Bounds on the magnetization curve of the spin-1/2 Heisenberg antiferromagnet on the trellis lattice, J = (1, 1/3, 1)

Spins 1/2 sit on the infinite trellis lattice (3³.4²). Its 2D cell has two sites (A1, A2), and A1(1,0) is A1 shifted by (1,0) cells. Each cell's five bonds form three symmetry classes:
class 1, J₁ = 1: A1–A1(1,0), A2–A2(1,0) (making chains)
class 2, J₂ = 1/3: A1–A2, A1–A2(1,0) (making chains)
class 3, J₃ = 1: A1–A2(0,1) (making dimers)
H = Σ J Sᵢ·Sⱼ − h Σ Sᶻᵢ counts each bond once, with ħ = 1. Bound the ground-state energy per site e at every h ≥ 0, and the field h* at which all spins become polarized.

Decimal bounds and ranges are rounded outwards (lower ends down, upper ends up), the cone's coefficient of sin²θ up and its highest h down. Gaps and the trial energy's size come from the rounded bounds.

Let c₁, c₂, c₃ be the mean of ⟨S·S⟩ over each class, and m that of ⟨Sᶻ⟩. Then e = c₁ + (1/3)c₂ + (1/2)c₃ − hm. A piece with total spin T has Tᶻ ≤ T, so any rising line under its levels, plotted against T, is an operator inequality in Tᶻ. Averaged over the piece's symmetry copies, it holds for these means in any state. S₁, S₂, … are a piece's spins as listed, and a sum of spins shares its letter with its quantum number.

The bond A1–A1(1,0) has levels −3/4, 1/4 at T = 0, 1, so c₁ ≥ max[−3/4, 2m − 3/4].
The bond A1–A2 likewise gives c₂ ≥ max[−3/4, 2m − 3/4].
The bond A1–A2(0,1) likewise gives c₃ ≥ max[−3/4, 2m − 3/4].
(a) On the three-arm star {A1, A1(1,0), A1(−1,0), A2(0,1)}, K = S₂+S₃+S₄ and T = S₁+K give S₁·K = (1/2)T(T+1) − (1/2)K(K+1) − 3/8. Its lowest level for each T is −3/4, −5/4, 3/4 at T = 0, 1, 2, and Tᶻ averages to 4m. So
  2c₁ + c₃ ≥ max[−5/4, 8m − 13/4].
(b) On the triangle {A1, A2, A2(1,0)}, T = S₁+S₂+S₃ gives S₁·S₂ + S₁·S₃ + S₂·S₃ = (1/2)T(T+1) − 9/8. Its lowest level for each T is −3/4, 3/4 at T = 1/2, 3/2, and Tᶻ averages to 3m. So
  c₁ + 2c₂ ≥ max[−3/4, (9/2)m − 3/2].
(c) On the square {A1, A2(1,1), A1(1,0), A2(0,1)} (opposite corners first), K = S₁+S₂, L = S₃+S₄ and T = K+L give K·L = (1/2)T(T+1) − (1/2)L(L+1) − (1/2)K(K+1). Its lowest level for each T is −2, −1, 1 at T = 0, 1, 2, and Tᶻ averages to 4m. So
  2c₁ + 2c₃ ≥ max[−2, 4m − 2, 8m − 3].

Minimizing e under these, with c₁ ≤ 1/4, c₂ ≤ 1/4, c₃ ≤ 1/4 and |m| ≤ 1/2, gives a broken line:
h | optimal c₁, c₂, c₃ | optimal m | e ≥
0 to 1/3 | −1/4, −1/4, −3/4 | 0 | −17/24
1/3 to 5/3 | −1/2, −1/8, −1/4 | 1/8 | −2/3 − (1/8)h
5/3 to 29/12 | −5/12, −1/6, −1/4 | 1/6 | −43/72 − (1/6)h
29/12 to 41/12 | −1/4, −1/16, −1/4 | 1/4 | −19/48 − (1/4)h
above 41/12 | 1/4, 1/4, 1/4 | 1/2 | 11/24 − (1/2)h
As e is concave in h, and its slope is at least −1/2, only the corners need proof, each by a positive combination of the inequalities:
  h = 0: e = (1/12)c₃ + (5/12)(2c₁ + c₃) + (1/6)(c₁ + 2c₂) ≥ −1/16 − 25/48 − 1/8 = −17/24
  h = 1/3: e = (1/3)(2c₁ + c₃) + (1/6)(c₁ + 2c₂) + (1/6)(c₁ + c₃ − 2m) ≥ −5/12 − 1/8 − 1/6 = −17/24
  h = 5/3: e = (1/3)(c₁ − 2m) + (1/6)(c₁ + 2c₂) + (1/2)(c₁ + c₃ − 2m) ≥ −1/4 − 1/8 − 1/2 = −7/8
  h = 29/12: e = (1/3)(c₁ − 2m) + (1/12)(2c₁ + 4c₂ − 9m) + (1/2)(c₁ + c₃ − 2m) ≥ −1/4 − 1/4 − 1/2 = −1
  h = 41/12: e = (5/6)(c₁ − 2m) + (1/2)(c₃ − 2m) + (1/12)(2c₁ + 4c₂ − 9m) ≥ −5/8 − 3/8 − 1/4 = −5/4

Trial states give upper bounds. In the cone state the spins have azimuth 0° at A1, 95° at A2, advancing by 170° and 85° per cell along the axes, and one polar angle θ. So e ≤ −0.3784 sin²θ + (11/24) cos²θ − (1/2)h cos θ, which is least at cos θ ≈ 0.2988 h, up to 1.
State 1 has all spins up: c₁ = 1/4, c₂ = 1/4, c₃ = 1/4 and m = 1/2, so e ≤ 11/24 − (1/2)h.

The pieces are added one at a time below. Gaps are relative to 0.378, the size of the trial energy at h = 0. The last column is what the inequalities allow once e is at most the trial energy, before that is rounded.
h | e ≥ from bonds | with (a) | with (b) | with (c) | e ≤ | gap | m over its saturated value
0 | −1.375 | −0.875 | −0.709 | −0.709 | −0.378 (cone) | 88% | ≤ 0.52
0.5 | −1.375 | −0.875 | −0.764 | −0.730 | −0.397 (cone) | 88% | ≤ 0.59
1 | −1.375 | −0.931 | −0.848 | −0.792 | −0.453 (cone) | 90% | ≤ 0.66
1.5 | −1.375 | −1.014 | −0.931 | −0.855 | −0.546 (cone) | 82% | ≤ 0.74
2 | −1.375 | −1.098 | −1.014 | −0.931 | −0.677 (cone) | 67% | ≤ 0.81
2.5 | −1.375 | −1.181 | −1.098 | −1.021 | −0.845 (cone) | 47% | 0.12 to 0.89
3 | −1.375 | −1.264 | −1.181 | −1.146 | −1.050 (cone) | 25% | 0.26 to 0.96

Above h = 41/12 the lower bound equals the polarized state's energy, so h* ≤ 41/12. The cone is lower than that state up to h = 3.346. So 3.346 ≤ h* ≤ 3.417.